Lattice gas on the compressed body-centred tetragonal lattice, with a hard core, V₂, V₃, V₄ and V₅

The infinite compressed body-centred tetragonal lattice consists of the integer points (x, y, z) with all three coordinates even or all odd, with metric R² = 2x² + 2y² + z². Each site has an occupation n = 0 or 1, and H = Σ V nᵢnⱼ, counting each pair once, with couplings labelled by symmetry class. No two particles may form a pair of class 1.

class | R² | example | pairs per site
1 | 4 | (0,0,0) to (0,0,2) | 1
2 | 5 | (0,0,0) to (1,1,1) | 4
3 | 8 | (0,0,0) to (2,0,0) | 2
4 | 12 | (0,0,0) to (2,0,2) | 4
5 | 13 | (0,0,0) to (1,1,3) | 4

Bound the least energy per site E₀ at each density θ from 0 to close packing, for (V₂, V₃, V₄, V₅) = (8, −4, 1, 1), (12, −4, −2, 1), (3, 3, 1, 2), (12, 5, 4, −4), (3, 1, 2, 1) and (10, 5, 3, 1).

With spatial averages θ = ⟨n⟩ and P = ⟨nᵢnⱼ⟩, the energy per site is E = 4V₂P₂ + 2V₃P₃ + 4V₄P₄ + 4V₅P₅. An inequality that holds in every state of a small cluster can be averaged over all the cluster's symmetry images. That makes it a linear constraint on these moments in any configuration, periodic or not. Below, a, b, c, … are the values on a cluster's sites, in order, and brackets give the classes of their pairs. Coexisting domains of two structures attain the chord between their points (θ, E). Kanamori's method proves a chord to be E₀ by writing E minus the chord as a sum of nonnegative terms.

For (8, −4, 1, 1), E = 32P₂ − 8P₃ + 4P₄ + 4P₅. A search of periodic cells suggests these structures, with moments (θ, P₂, P₃, P₄, P₅):
I: the empty lattice; (0, 0, 0, 0, 0); E = 0
II: particles only where z ≡ 0 mod 4 (4-site cell, space group P4/mmm); (1/4, 0, 1/4, 0, 0); E = −2
III: particles only where z ≡ 0 mod 3 (3-site cell, space group I4/mmm); (1/3, 0, 1/3, 0, 1/3); E = −4/3
IV: particles only where z ≡ 0, 1 mod 4 (4-site cell, space group P4/nmm); (1/2, 1/4, 1/2, 0, 1/4); E = 5

On the pair a (0,0,0), b (2,0,0) [in class 3], L₁ = ⟨b(1−a)⟩ = θ − P₃ ≥ 0.
Chord I–II is exact, as E + 8θ = 8L₁ + 32P₂ + 4P₄ + 4P₅ ≥ 0.
On the parallelogram a (1,1,−1), b (0,0,0), c (1,1,1), d (0,0,2) [ac, bd excluded; ab, bc, cd in class 2; ad in 5], the integer N = a+b+c+d has ⟨N⟩ = 4θ and ⟨N²⟩ = 4θ + 6P₂ + 2P₅, so (N−1)(N−2) ≥ 0 gives L₂ = 1 − 4θ + 3P₂ + P₅ ≥ 0.
Chord II–III is exact, as E − (8θ − 4) = 8L₁ + 4L₂ + 20P₂ + 4P₄ ≥ 0.
On (0,0,−2), (0,0,0), (1,1,1) [ab excluded; bc in 2; ac in 5], (a+b−c)(a+b−c−1) ≥ 0 gives L₃ = θ − P₂ − P₅ ≥ 0.
Chord III–IV is exact, as E − (38θ − 14) = 8L₁ + 14L₂ + 10L₃ + 4P₄ ≥ 0.
On (0,0,0), (0,0,2) [excluded], L₄ = ⟨(1−a)(1−b)⟩ = 1 − 2θ ≥ 0.
Also 1/2 − θ = (1/2)L₄, so IV is close-packed.

So at chemical potential μ the ground state has θ = 1/4 for −8 < μ < 8 and θ = 1/3 for 8 < μ < 38. A linear program at fixed θ also bounds E₀, starting from the range that the one-site moment leaves each term alone (Fréchet's inequalities). The table gives its bound at the θ of II, III and IV as larger clusters are admitted, and the worst gap there, relative to |E| = 5 of IV.

θ | 1/4 | 1/3 | 1/2 | gap
each term alone (Fréchet) | −2 | −8/3 | −4 | 180%
plus L on ≤ 2 sites | −2 | −8/3 | −4 | 180%
plus L on ≤ 3 sites | −2 | −8/3 | −4 | 180%
plus L on ≤ 4 sites | −2 | −4/3 | 5 | 0

For (12, −4, −2, 1), E = 48P₂ − 8P₃ − 8P₄ + 4P₅. The candidates are:
I: θ = 0, E = 0
V: particles only where x + y + z ≡ 0 mod 4 (4-site cell, space group I4/mmm); (1/4, 0, 0, 1/4, 0); E = −2
III: θ = 1/3, E = −4/3
VI: particles only where x − z ≡ 0 mod 4 (2-site cell, space group C2/m); (1/2, 1/4, 1/4, 1/4, 1/4); E = 9

On (0,0,0), (2,0,0), (0,0,2) [ac excluded; ab in 3; bc in 4], (a−b+c)(a−b+c−1) ≥ 0 gives L₅ = θ − P₃ − P₄ ≥ 0.
Chord I–V is exact, as E + 8θ = 8L₅ + 48P₂ + 4P₅ ≥ 0.
Chord V–III is exact, as E − (8θ − 4) = 4L₂ + 8L₅ + 36P₂ ≥ 0.
Chord III–VI is exact, as E − (62θ − 22) = 22L₂ + 18L₃ + 8L₅ ≥ 0.
So θ = 1/4 for −8 < μ < 8 and θ = 1/3 for 8 < μ < 62. At θ = 1/2 the linear program's bound, with Fréchet's inequalities always kept, drops from 9 to −4 without L₂, 6 without L₃ and 5 without L₅. No other single L matters there.

For (3, 3, 1, 2), E = 12P₂ + 6P₃ + 4P₄ + 8P₅. The candidates are:
I: θ = 0, E = 0
VII: particles only where 2x + 2y + z ≡ 0 mod 8 (8-site cell, space group I4/mmm); (1/8, 0, 0, 0, 0); E = 0
V: θ = 1/4, E = 1
VIII: particles only at (0,0,0), (1,1,1), (1,3,3), with periods (2,2,0), (2,−2,0), (0,0,4) (8-site cell, space group P-4m2); (3/8, 1/8, 0, 1/4, 1/8); E = 7/2
IX: particles only where x + y + z ≡ 0, 1 mod 4 (4-site cell, space group I4₁/amd); (1/2, 1/4, 0, 1/2, 1/4); E = 7

Chord I–VII is exact, as E = 12P₂ + 6P₃ + 4P₄ + 8P₅ ≥ 0.
On a (1,−1,−1), b (1,1,−1), c (0,0,0), d (2,0,0), e (1,−1,1), f (1,1,1), g (0,0,2), k (2,0,2) [ae, bf, cg, dk excluded; ac, ad, bc, bd, ce, cf, de, df, eg, ek, fg, fk in 2; ab, cd, ef, gk in 3; af, be, ck, dg in 4; ag, ak, bg, bk in 5], N = a+b+c+d+e+f+g+k has ⟨N⟩ = 8θ and ⟨N²⟩ = 8θ + 24P₂ + 8P₃ + 8P₄ + 8P₅, so (N−1)(N−2) ≥ 0 gives L₆ = 1 − 8θ + 12P₂ + 4P₃ + 4P₄ + 4P₅ ≥ 0.
Chord VII–V is exact, as E − (8θ − 1) = L₆ + 2P₃ + 4P₅ ≥ 0.
On the tetrahedron a (0,0,0), b (2,0,0), c (1,−1,3), d (1,1,3) [ab, cd in 3; ac, ad, bc, bd in 5], N = a+b+c+d has ⟨N⟩ = 4θ and ⟨N²⟩ = 4θ + 4P₃ + 8P₅, so (N−1)(N−2) ≥ 0 gives L₇ = 1 − 4θ + 2P₃ + 4P₅ ≥ 0.
On the sites of L₆, N = a+b+c+d+e+f+g+k has ⟨N⟩ = 8θ and ⟨N²⟩ = 8θ + 24P₂ + 8P₃ + 8P₄ + 8P₅, so (N−2)(N−3) ≥ 0 gives L₈ = 3 − 16θ + 12P₂ + 4P₃ + 4P₄ + 4P₅ ≥ 0.
Chord V–VIII is exact, as E − (20θ − 4) = L₇ + L₈ ≥ 0.
On the rectangle a (0,0,0), b (2,0,0), c (0,0,2), d (2,0,2) [ac, bd excluded; ab, cd in 3; ad, bc in 4], N = a+b+c+d has ⟨N⟩ = 4θ and ⟨N²⟩ = 4θ + 4P₃ + 4P₄, so (N−1)(N−2) ≥ 0 gives L₉ = 1 − 4θ + 2P₃ + 2P₄ ≥ 0.
Chord VIII–IX is exact, as E − (28θ − 7) = 4L₂ + L₇ + 2L₉ ≥ 0.
So θ = 1/8 for 0 < μ < 8, θ = 1/4 for 8 < μ < 20 and θ = 3/8 for 20 < μ < 28. At θ = 1/2 the linear program's bound drops from 7 to 6 without L₂, 6 without L₇ and 6 without L₉. No other single L matters there.

For (12, 5, 4, −4), E = 48P₂ + 10P₃ + 16P₄ − 16P₅. The candidates are:
I: θ = 0, E = 0
X: particles only where 3x + 3y + 2z ≡ 0 mod 12 (6-site cell, space group Cmmm); (1/6, 0, 0, 0, 1/12); E = −4/3
III: θ = 1/3, E = −2
XI: particles only where 2x + 2y + z ≡ 0, 1, 4 mod 7 (7-site cell, space group C2/m); (3/7, 1/7, 2/7, 1/14, 2/7); E = 44/7
IV: θ = 1/2, E = 13

On (0,0,0), (2,0,0), (1,1,3) [ab in 3; ac, bc in 5], (a+b−c)(a+b−c−1) ≥ 0 gives L₁₀ = θ + P₃ − 2P₅ ≥ 0.
Chord I–X is exact, as E + 8θ = 8L₁₀ + 48P₂ + 2P₃ + 16P₄ ≥ 0.
On the octahedron a (0,0,0), b (2,0,0), c (1,−1,1), d (1,1,1), e (0,0,2), f (2,0,2) [ae, bf excluded; ac, ad, bc, bd, ce, cf, de, df in 2; ab, cd, ef in 3; af, be in 4], N = a+b+c+d+e+f has ⟨N⟩ = 6θ and ⟨N²⟩ = 6θ + 16P₂ + 6P₃ + 4P₄, so (N−1)(N−2) ≥ 0 gives L₁₁ = 1 − 6θ + 8P₂ + 3P₃ + 2P₄ ≥ 0.
Chord X–III is exact, as E − (−4θ − 2/3) = 8L₁₀ + (2/3)L₁₁ + (128/3)P₂ + (44/3)P₄ ≥ 0.
On a (1,1,−1), b (0,0,0), c (2,0,0), d (1,−1,1), e (1,1,1), f (0,0,2) [ae, bf excluded; ab, ac, bd, be, cd, ce, df, ef in 2; bc, de in 3; ad, cf in 4; af in 5], N = a+b+c+d+e+f has ⟨N⟩ = 6θ and ⟨N²⟩ = 6θ + 16P₂ + 4P₃ + 4P₄ + 2P₅, so (N−2)(N−3) ≥ 0 gives L₁₂ = 3 − 12θ + 8P₂ + 2P₃ + 2P₄ + P₅ ≥ 0.
On (0,0,0), (1,1,1), (0,0,4) [ab in 2; bc in 5; ac in a further class 6′, with R² = 16], (a+b−c)(a+b−c−1) ≥ 0 gives θ + P₂ − P₅ − P₆′ ≥ 0. On a (0,0,−2), b (0,0,0), c (2,0,0), d (0,0,2) [ab, bd excluded; bc in 3; ac, cd in 4; ad in 6′], N = a+b+c+d has ⟨N⟩ = 4θ and ⟨N²⟩ = 4θ + 2P₃ + 4P₄ + 2P₆′, so (N−1)(N−2) ≥ 0 gives 1 − 4θ + P₃ + 2P₄ + P₆′ ≥ 0. Adding these two cancels P₆′ and leaves L₁₃ = 1 − 3θ + P₂ + P₃ + 2P₄ − P₅ ≥ 0.
Chord III–XI is exact, as E − (87θ − 31) = 19L₂ + 31L₃ + 2L₁₂ + 6L₁₃ ≥ 0.
Chord XI–IV is exact, as E − (94θ − 34) = 26L₂ + 36L₃ + 2L₉ + 6L₁₃ ≥ 0.
So θ = 1/6 for −8 < μ < −4, θ = 1/3 for −4 < μ < 87 and θ = 3/7 for 87 < μ < 94. At θ = 1/2 the linear program's bound drops from 13 to 78/7 without L₂, 47/5 without L₃ and 25/2 without L₉. No other single L matters there.

For (3, 1, 2, 1), E = 12P₂ + 2P₃ + 8P₄ + 4P₅. The candidates are:
I: θ = 0, E = 0
VII: θ = 1/8, E = 0
II: θ = 1/4, E = 1/2
XII: particles only where 2x + 2y + z ≡ 0, 1, 4 mod 8 (8-site cell, space group I4mm); (3/8, 1/8, 1/4, 0, 1/8); E = 5/2
IV: θ = 1/2, E = 5

Chord I–VII is exact, as E = 12P₂ + 2P₃ + 8P₄ + 4P₅ ≥ 0.
Chord VII–II is exact, as E − (4θ − 1/2) = (1/2)L₆ + 6P₂ + 6P₄ + 2P₅ ≥ 0.
Chord II–XII is exact, as E − (16θ − 7/2) = 2L₂ + (1/2)L₈ + 6P₄ ≥ 0.
Chord XII–IV is exact, as E − (20θ − 5) = 4L₂ + L₉ + 6P₄ ≥ 0.
So θ = 1/8 for 0 < μ < 4, θ = 1/4 for 4 < μ < 16 and θ = 3/8 for 16 < μ < 20. At θ = 1/2 the linear program's bound drops from 5 to 4 without L₂ and 23/5 without L₉. No other single L matters there.

For (10, 5, 3, 1), E = 40P₂ + 10P₃ + 12P₄ + 4P₅. The candidates are:
I: θ = 0, E = 0
VII: θ = 1/8, E = 0
X: θ = 1/6, E = 1/3
XIII: particles only where 3x + 3y + z ≡ 0, 3, 6 mod 12 (12-site cell, space group I4/mmm); (1/4, 0, 1/6, 0, 1/6); E = 7/3
III: θ = 1/3, E = 14/3
XI: θ = 3/7, E = 74/7
IV: θ = 1/2, E = 16

Chord I–VII is exact, as E = 40P₂ + 10P₃ + 12P₄ + 4P₅ ≥ 0.
Chord VII–X is exact, as E − (8θ − 1) = L₆ + 28P₂ + 6P₃ + 8P₄ ≥ 0.
On a (1,−1,−1), b (1,1,−1), c (0,0,0), d (2,0,0), e (1,−1,1), f (1,1,1), g (0,0,2), k (2,0,2), add these lines, whose means follow the arrows:
  −2(a + b + g + k) − 3(c + d + e + f) → −20θ
  3(ce + cf + de + df) + 2(ac + ad + bc + bd + eg + ek + fg + fk) → 28P₂
  3(cd + ef) + ab + gk → 8P₃
  2(af + be + ck + dg) → 8P₄
  ag + ak + bg + bk → 4P₅
Over 81 allowed states the least sum is −3, so L₁₄ = 3 − 20θ + 28P₂ + 8P₃ + 8P₄ + 4P₅ ≥ 0.
Chord X–XIII is exact, as E − (24θ − 11/3) = (2/3)L₁₁ + L₁₄ + (20/3)P₂ + (8/3)P₄ ≥ 0.
On the sites of L₁₂, N = a+b+c+d+e+f has ⟨N⟩ = 6θ and ⟨N²⟩ = 6θ + 16P₂ + 4P₃ + 4P₄ + 2P₅, so (N−1)(N−2) ≥ 0 gives L₁₅ = 1 − 6θ + 8P₂ + 2P₃ + 2P₄ + P₅ ≥ 0.
Chord XIII–III is exact, as E − (28θ − 14/3) = (2/3)L₁₁ + 4L₁₅ + (8/3)P₂ + (8/3)P₄ ≥ 0.
Chord III–XI is exact, as E − (62θ − 16) = 2L₂ + 4L₁₂ + 2L₁₃ ≥ 0.
Chord XI–IV is exact, as E − (76θ − 22) = 16L₂ + 10L₃ + 4L₉ + 2L₁₃ ≥ 0.
So θ = 1/8 for 0 < μ < 8, θ = 1/6 for 8 < μ < 24, θ = 1/4 for 24 < μ < 28, θ = 1/3 for 28 < μ < 62 and θ = 3/7 for 62 < μ < 76. At θ = 1/2 the linear program's bound drops from 16 to 133/9 without L₂, 15 without L₃ and 15 without L₉. No other single L matters there.

The searches whose results were kept took 2 s.